Free energy of the lattice gas with at most two particles to a bond on the edge-decorated triangular lattice

The infinite edge-decorated triangular lattice has sites A, B, C and D in each cell (x,y). The bonds are A–B, A–B(−1,0), B–C, B–C(1,−1), B–D, B–D(0,−1) and their translates, where a bare letter means cell 0. Each site holds n = 0 to 2 particles, and cᵢⱼ is 1 if nᵢ + nⱼ > 2 and otherwise 0. The Boltzmann weight has a factor (1 − cᵢⱼ) for each bond and 4^nᵢ for each site. Z sums these weights on a box of N sites with free boundaries. Bound p = lim (ln Z)/N, which is −βf per site.

Bounds are rounded outwards (lower ones down, upper ones up). Gaps and percentages come from the printed numbers.

Give the states 0, 1, 2 independent probabilities (1/21, 4/21, 16/21) on A, C and D; (1, 0, 0) on B, which breaks no exclusion. By Gibbs–Bogoliubov, p is at least any state's entropy plus its mean log weight, here 0.5010 + (9/7) ln 4, so p ≥ 2.2833.

Order the sites by y, then x, then letter, and write the weight as a product of one factor W per site, which depends on that site and on a few earlier ones, its shield. Summing over the last site turns its W into a number R(shield), and so on backwards, so each site multiplies Z by between min R and max R. Moving a positive factor from some sites in one W to their translates in another leaves p unchanged, and can make R more even. Each site is numbered 0, and its shield 1, 2, … is the first k of its list, but always includes those before the semicolon, with which it interacts.
A: B(−1,0); C(1,−1), D(0,−1), D(−1,0), C(2,−1), D(1,−1)
B: A, C(1,−1), D(0,−1); D(−1,0), C(2,−1), D(1,−1)
C: B; D(−1,0), C(−1,0), D(−2,0), C(2,−1), D(1,−1)
D: B; C, D(−1,0), C(2,−1), D(1,−1), C(3,−1)
States that break an exclusion within the shield cannot occur, and are left out.

With nothing moved, only the sites that interact with site 0 matter.
A: W = (1 − c₀₁) · 4^n₀, so R(0) = 1 + 4 + 16 = 21, R(1) = 1 + 4 = 5, R(2) = 1.
B: W = (1 − c₀₁)(1 − c₀₂)(1 − c₀₃) · 4^n₀, so R(000) = 1 + 4 + 16 = 21, R(001) = R(010) = R(011) = R(100) = R(101) = R(110) = R(111) = 1 + 4 = 5, and otherwise R = 1.
C: W = (1 − c₀₁) · 4^n₀, so R(0) = 1 + 4 + 16 = 21, R(1) = 1 + 4 = 5, R(2) = 1.
D: W = (1 − c₀₁) · 4^n₀, so R(0) = 1 + 4 + 16 = 21, R(1) = 1 + 4 = 5, R(2) = 1.
Hence 1 × 1 × 1 × 1 ≤ e^(4p) ≤ 21 × 21 × 21 × 21, and 0.000 ≤ p ≤ 3.045.

At k = 1, move factors from 1 of A to 0 of B; 1 of C to 0 of B and 1 of D to 0 of B.
A: W = (1 − c₀₁) · 4^n₀ · (50/13)^n₁ · (12/11)^(n₁²), so R(0) = 1 + 4.00 + 16.00 = 21.00, R(1) = 4.20 + 16.78 = 20.98, R(2) = 20.95.
B: W = (1 − c₀₁)(1 − c₀₂)(1 − c₀₃) · 4^n₀ · (13/50)^(3n₀) · (11/12)^(3n₀²), so R(000) = 1 + 0.054 + 0.002 = 1.056, R(001) = R(010) = R(011) = R(100) = R(101) = R(110) = R(111) = 1 + 0.054 = 1.054, and otherwise R = 1.000.
C: W = (1 − c₀₁) · 4^n₀ · (50/13)^n₁ · (12/11)^(n₁²), so R(0) = 1 + 4.00 + 16.00 = 21.00, R(1) = 4.20 + 16.78 = 20.98, R(2) = 20.95.
D: W = (1 − c₀₁) · 4^n₀ · (50/13)^n₁ · (12/11)^(n₁²), so R(0) = 1 + 4.00 + 16.00 = 21.00, R(1) = 4.20 + 16.78 = 20.98, R(2) = 20.95.
Hence, rounding outwards, 20.95 × 1.000 × 20.95 × 20.95 ≤ e^(4p) ≤ 21.00 × 1.056 × 21.00 × 21.00, and 2.281 ≤ p ≤ 2.298.

Next, arbitrary moved factors are optimized for each side separately, the lower one by a local search. The upper bound is then the Markov entropy decomposition, which replaces the entropy per site by that of a site given its shield. Gaps are relative to Δ ≈ 2.28, the midpoint of the best bounds.
k | shield states | p ≥ | p ≤ | gap/Δ | time
1 | 36 | 2.2833 | 2.2867 | 0.15% | 0.2 s
2 | 51 | 2.28339 | 2.28419 | 0.035% | 0.2 s
3 | 99 | 2.2835744 | 2.2835843 | 0.00043% | 0.3 s
4 | 270 | 2.2835744 | 2.2835843 | 0.00043% | 0.4 s
5 | 810 | 2.2835748 | 2.2835769 | 9.2×10⁻⁵% | 0.9 s
6 | 2,430 | 2.283575281 | 2.283575325 | 1.9×10⁻⁶% | 8 s

The Bethe approximation, 2.283575278, lies 1.3×10⁻⁷% of Δ below the best lower bound. At k = 4, the upper bound is 3.045 with nothing moved, 2.28670 with one-site factors, 2.284187 with pairs and 2.2835843 with triples, as with all factors.

The local distribution that attains the k = 6 upper bound has, uncertified, ⟨nᵢ⟩ = 1.285, against 1.286 in the product state. With the weight 4^(nᵢ) changed to w^(nᵢ), the bounds on p are these.
w | product state ≥ | k = 4 ≥ | k = 4 ≤
5/3 | 1.270 | 1.2760 | 1.2779
5/2 | 1.707 | 1.70899 | 1.70946
3 | 1.923 | 1.92427 | 1.92441
4 | 2.283 | 2.2835744 | 2.2835843
5 | 2.575 | 2.575490 | 2.575559
6 | 2.820 | 2.8209241 | 2.8209288
10 | 3.532 | 3.53214990 | 3.53215005